An atom without the Pauli principle: 20 bosons around a charge 40

In atomic units and in the continuum, 20 bosons of unit mass around a fixed charge 40 have H = Σ (pᵢ²/2 − 40/rᵢ) + Σ 1/rᵢⱼ, with 190 pairs. Bound the lowest energy E.

Final and intermediate bounds are rounded outwards (lower ones down, upper ones up). Gaps and percentages come from the printed numbers.

1. No repulsion. All 20 can be in 1s, so E ≥ −20·40²/2 = −16000.

2. Pair projections. Let Pᵢ project particle i on e^(−40r), outside which its energy is at least −200. Two particles in e^(−40r) have ⟨r₁₂⟩ = 7/128, so by Cauchy–Schwarz 1/rᵢⱼ ≥ (128/7)PᵢPⱼ. With n = Σ Pᵢ,
H ≥ −4000 − 600n + (64/7)n(n − 1).
Raising n lowers this while n < 525/16, so the worst n is 20: E ≥ −4000 − 12000 + 24320/7 = −87680/7 ≥ −12526.

3. Hulthén screening. With v = δ/(e^(δr) − 1), 20 bosons in the potential −40v have at least S = −10(40 − δ/2)² = −16000 + 400δ − 5δ²/2. A cloud with potential Q(1/r − v) turns p²/2 − 40/r into Q/40 of the screened operator plus 1 − Q/40 of the bare one, and each is filled separately. The kernel w = 1/r − v has a positive Fourier transform (Mathieu's inequality), and w(0) = δ/2. So the w-energy of 20 unit charges and a central −Q, self-energies included, isn't negative: Σ 1/rᵢⱼ ≥ QΣ w(rᵢ) − (20 + Q²)δ/4. The rows show the best Q from a scan of integers, and a few others.
Q = 10: E ≥ (1/4)S − (3/4)·16000 − (20/4 + 100/4)δ ≥ −16000 + 70δ − 0.625δ², at least −14040 for δ = 56.
Q = 14: E ≥ (7/20)S − (13/20)·16000 − (20/4 + 196/4)δ ≥ −16000 + 86δ − 0.875δ², at least −13887 for δ = 49.
Q = 20: E ≥ (1/2)S − (1/2)·16000 − (20/4 + 400/4)δ ≥ −16000 + 95δ − 1.25δ², at least −14195 for δ = 38.

4. Onsager's inequality with a fitted potential. The kernel (1 − e^(−μr))/r < 1/r is positive definite, and completing its square about a potential u(r)/r with u(0) = 0 gives Σ 1/rᵢⱼ ≥ Σ u(rᵢ)/rᵢ − ½∫(u′² + u″²/μ²)dr − 10μ. Choose a positive orbital φ with the cusp 40, and read off the Φ = u/r that makes it the ground state of p²/2 − 40/r + Φ. The rows are at and near φ's optimized power.
For φ = y^0.3·e^(−32.2r) with y = 1/(1 + 26r), the level is −518.42 and Φ = 453.96y + 131.82y². Then u′ = 322.14y² + 263.64y³, u″ = −26(644.28y³ + 790.92y⁴) and dr = −dy/(26y²), so
∫u′² = (322.14²/3 + 322.14·131.82 + 0.8·131.82²)/26 ≤ 3499, ∫u″² = 26·(0.8·322.14² + 4·322.14·131.82 + 36·131.82²/7) ≤ 8899000,
and μ = 100 gives E ≥ −20·518.42 − 3499/2 − 8899000/(2·100²) − 1000 ≥ −13563.
For φ = y^0.7·e^(−29.5r) with y = 1/(1 + 15r), the level is −435.125 and Φ = 467.25y + 133.875y². Then u′ = 333.375y² + 267.75y³, u″ = −15(666.75y³ + 803.25y⁴) and dr = −dy/(15y²), so
∫u′² = (333.375²/3 + 333.375·133.875 + 0.8·133.875²)/15 ≤ 6401, ∫u″² = 15·(0.8·333.375² + 4·333.375·133.875 + 36·133.875²/7) ≤ 5395000,
and μ = 80 gives E ≥ −20·435.125 − 6401/2 − 5395000/(2·80²) − 800 ≥ −13125.
For φ = y·e^(−28r) with y = 1/(1 + 12r), the level is −392 and Φ = 480y + 144y². Then u′ = 336y² + 288y³, u″ = −12(672y³ + 864y⁴) and dr = −dy/(12y²), so
∫u′² = (336²/3 + 336·144 + 0.8·144²)/12 ≤ 8551, ∫u″² = 12·(0.8·336² + 4·336·144 + 36·144²/7) ≤ 4686000,
and μ = 80 gives E ≥ −20·392 − 8551/2 − 4686000/(2·80²) − 800 ≥ −13282.

5. A trial state. All 20 in e^(−ζr), where ⟨1/r₁₂⟩ = 5ζ/8, have ⟨H⟩ = 10ζ² − 800ζ + 475ζ/4. At ζ = 545/16, E ≤ −20·(545/16)²/2 ≤ −11602.

Result: −12526 ≤ E ≤ −11602. Relative to the trial energy's rise above step 1, 4398, the gaps are 21.0% (pair projections), 52.0% (Onsager, Hulthén cloud) and 34.6% (Onsager, fitted orbital). The best product state has −11653 (uncertified), 873 above the lower bound and 51 below the upper. For the power 0.7, the terms in μ come to about 1221, or 80.2% of that bound's gap of 1523.

Second case. 20 bosons of unit mass around a fixed charge 60 have H = Σ (pᵢ²/2 − 60/rᵢ) + Σ 1/rᵢⱼ, with 190 pairs.

1. No repulsion. All 20 can be in 1s, so E ≥ −20·60²/2 = −36000.

2. Pair projections. Let Pᵢ project particle i on e^(−60r), outside which its energy is at least −450. Two particles in e^(−60r) have ⟨r₁₂⟩ = 7/192, so by Cauchy–Schwarz 1/rᵢⱼ ≥ (192/7)PᵢPⱼ. With n = Σ Pᵢ,
H ≥ −9000 − 1350n + (96/7)n(n − 1).
Raising n lowers this while n < 1575/32, so the worst n is 20: E ≥ −9000 − 27000 + 36480/7 = −215520/7 ≥ −30790.

3. Onsager's inequality with a fitted potential. The kernel (1 − e^(−μr))/r < 1/r is positive definite, and completing its square about a potential u(r)/r with u(0) = 0 gives Σ 1/rᵢⱼ ≥ Σ u(rᵢ)/rᵢ − ½∫(u′² + u″²/μ²)dr − 10μ.
For φ = y^0.2·e^(−52r) with y = 1/(1 + 40r), the level is −1352 and Φ = 736y + 192y². Then u′ = 544y² + 384y³, u″ = −40(1088y³ + 1152y⁴) and dr = −dy/(40y²), so
∫u′² = (544²/3 + 544·192 + 0.8·192²)/40 ≤ 5815, ∫u″² = 40·(0.8·544² + 4·544·192 + 36·192²/7) ≤ 33770000,
and μ = 150 gives E ≥ −20·1352 − 5815/2 − 33770000/(2·150²) − 1500 ≥ −32200.
For φ = y^0.4·e^(−50r) with y = 1/(1 + 25r), the level is −1250 and Φ = 750y + 175y². Then u′ = 575y² + 350y³, u″ = −25(1150y³ + 1050y⁴) and dr = −dy/(25y²), so
∫u′² = (575²/3 + 575·175 + 0.8·175²)/25 ≤ 9414, ∫u″² = 25·(0.8·575² + 4·575·175 + 36·175²/7) ≤ 20620000,
and μ = 130 gives E ≥ −20·1250 − 9414/2 − 20620000/(2·130²) − 1300 ≥ −31620.
For φ = y^0.8·e^(−48.8r) with y = 1/(1 + 14r), the level is −1190.72 and Φ = 703.36y + 141.12y². Then u′ = 562.24y² + 282.24y³, u″ = −14(1124.48y³ + 846.72y⁴) and dr = −dy/(14y²), so
∫u′² = (562.24²/3 + 562.24·141.12 + 0.8·141.12²)/14 ≤ 14340, ∫u″² = 14·(0.8·562.24² + 4·562.24·141.12 + 36·141.12²/7) ≤ 9418000,
and μ = 100 gives E ≥ −20·1190.72 − 14340/2 − 9418000/(2·100²) − 1000 ≥ −32460.

4. A trial state. All 20 in e^(−ζr), where ⟨1/r₁₂⟩ = 5ζ/8, have ⟨H⟩ = 10ζ² − 1200ζ + 475ζ/4. At ζ = 865/16, E ≤ −20·(865/16)²/2 ≤ −29220.

Result: −30790 ≤ E ≤ −29220. Relative to the trial energy's rise above step 1, 6780, the gaps are 23.2% (pair projections) and 35.4% (Onsager, fitted orbital). The best product state has −29280 (uncertified). For the power 0.4, the terms in μ come to about 1910, or 79.6% of that bound's gap of 2400.

Third case. 20 bosons of unit mass around a fixed charge 120 have H = Σ (pᵢ²/2 − 120/rᵢ) + Σ 1/rᵢⱼ, with 190 pairs.

1. No repulsion. All 20 can be in 1s, so E ≥ −20·120²/2 = −144000.

2. Pair projections. Let Pᵢ project particle i on e^(−120r), outside which its energy is at least −1800. Two particles in e^(−120r) have ⟨r₁₂⟩ = 7/384, so by Cauchy–Schwarz 1/rᵢⱼ ≥ (384/7)PᵢPⱼ. With n = Σ Pᵢ,
H ≥ −36000 − 5400n + (192/7)n(n − 1).
Raising n lowers this while n < 1575/16, so the worst n is 20: E ≥ −36000 − 108000 + 72960/7 = −935040/7 ≥ −133580.

3. Onsager's inequality with a fitted potential. The kernel (1 − e^(−μr))/r < 1/r is positive definite, and completing its square about a potential u(r)/r with u(0) = 0 gives Σ 1/rᵢⱼ ≥ Σ u(rᵢ)/rᵢ − ½∫(u′² + u″²/μ²)dr − 10μ.
For φ = y^0.1·e^(−112r) with y = 1/(1 + 80r), the level is −6272 and Φ = 1536y + 352y². Then u′ = 1184y² + 704y³, u″ = −80(2368y³ + 2112y⁴) and dr = −dy/(80y²), so
∫u′² = (1184²/3 + 1184·352 + 0.8·352²)/80 ≤ 12290, ∫u″² = 80·(0.8·1184² + 4·1184·352 + 36·352²/7) ≤ 274100000,
and μ = 300 gives E ≥ −20·6272 − 12290/2 − 274100000/(2·300²) − 3000 ≥ −136110.
For φ = y^0.19·e^(−109.93r) with y = 1/(1 + 53r), the level is −6042.30245 and Φ = 1640.7051y + 317.55745y². Then u′ = 1323.14765y² + 635.1149y³, u″ = −53(2646.2953y³ + 1905.3447y⁴) and dr = −dy/(53y²), so
∫u′² = (1323.14765²/3 + 1323.14765·317.55745 + 0.8·317.55745²)/53 ≤ 20470, ∫u″² = 53·(0.8·1323.14765² + 4·1323.14765·317.55745 + 36·317.55745²/7) ≤ 190800000,
and μ = 270 gives E ≥ −20·6042.30245 − 20470/2 − 190800000/(2·270²) − 2700 ≥ −135090.
For φ = y^0.4·e^(−109.6r) with y = 1/(1 + 26r), the level is −6006.08 and Φ = 1410.24y + 189.28y². Then u′ = 1220.96y² + 378.56y³, u″ = −26(2441.92y³ + 1135.68y⁴) and dr = −dy/(26y²), so
∫u′² = (1220.96²/3 + 1220.96·189.28 + 0.8·189.28²)/26 ≤ 29110, ∫u″² = 26·(0.8·1220.96² + 4·1220.96·189.28 + 36·189.28²/7) ≤ 59840000,
and μ = 200 gives E ≥ −20·6006.08 − 29110/2 − 59840000/(2·200²) − 2000 ≥ −137430.

4. A trial state. All 20 in e^(−ζr), where ⟨1/r₁₂⟩ = 5ζ/8, have ⟨H⟩ = 10ζ² − 2400ζ + 475ζ/4. At ζ = 1825/16, E ≤ −20·(1825/16)²/2 ≤ −130100.

Result: −133580 ≤ E ≤ −130100. Relative to the trial energy's rise above step 1, 13900, the gaps are 25.0% (pair projections) and 35.9% (Onsager, fitted orbital). The best product state has −130150 (uncertified). For the power 0.19, the terms in μ come to about 4010, or 80.4% of that bound's gap of 4990.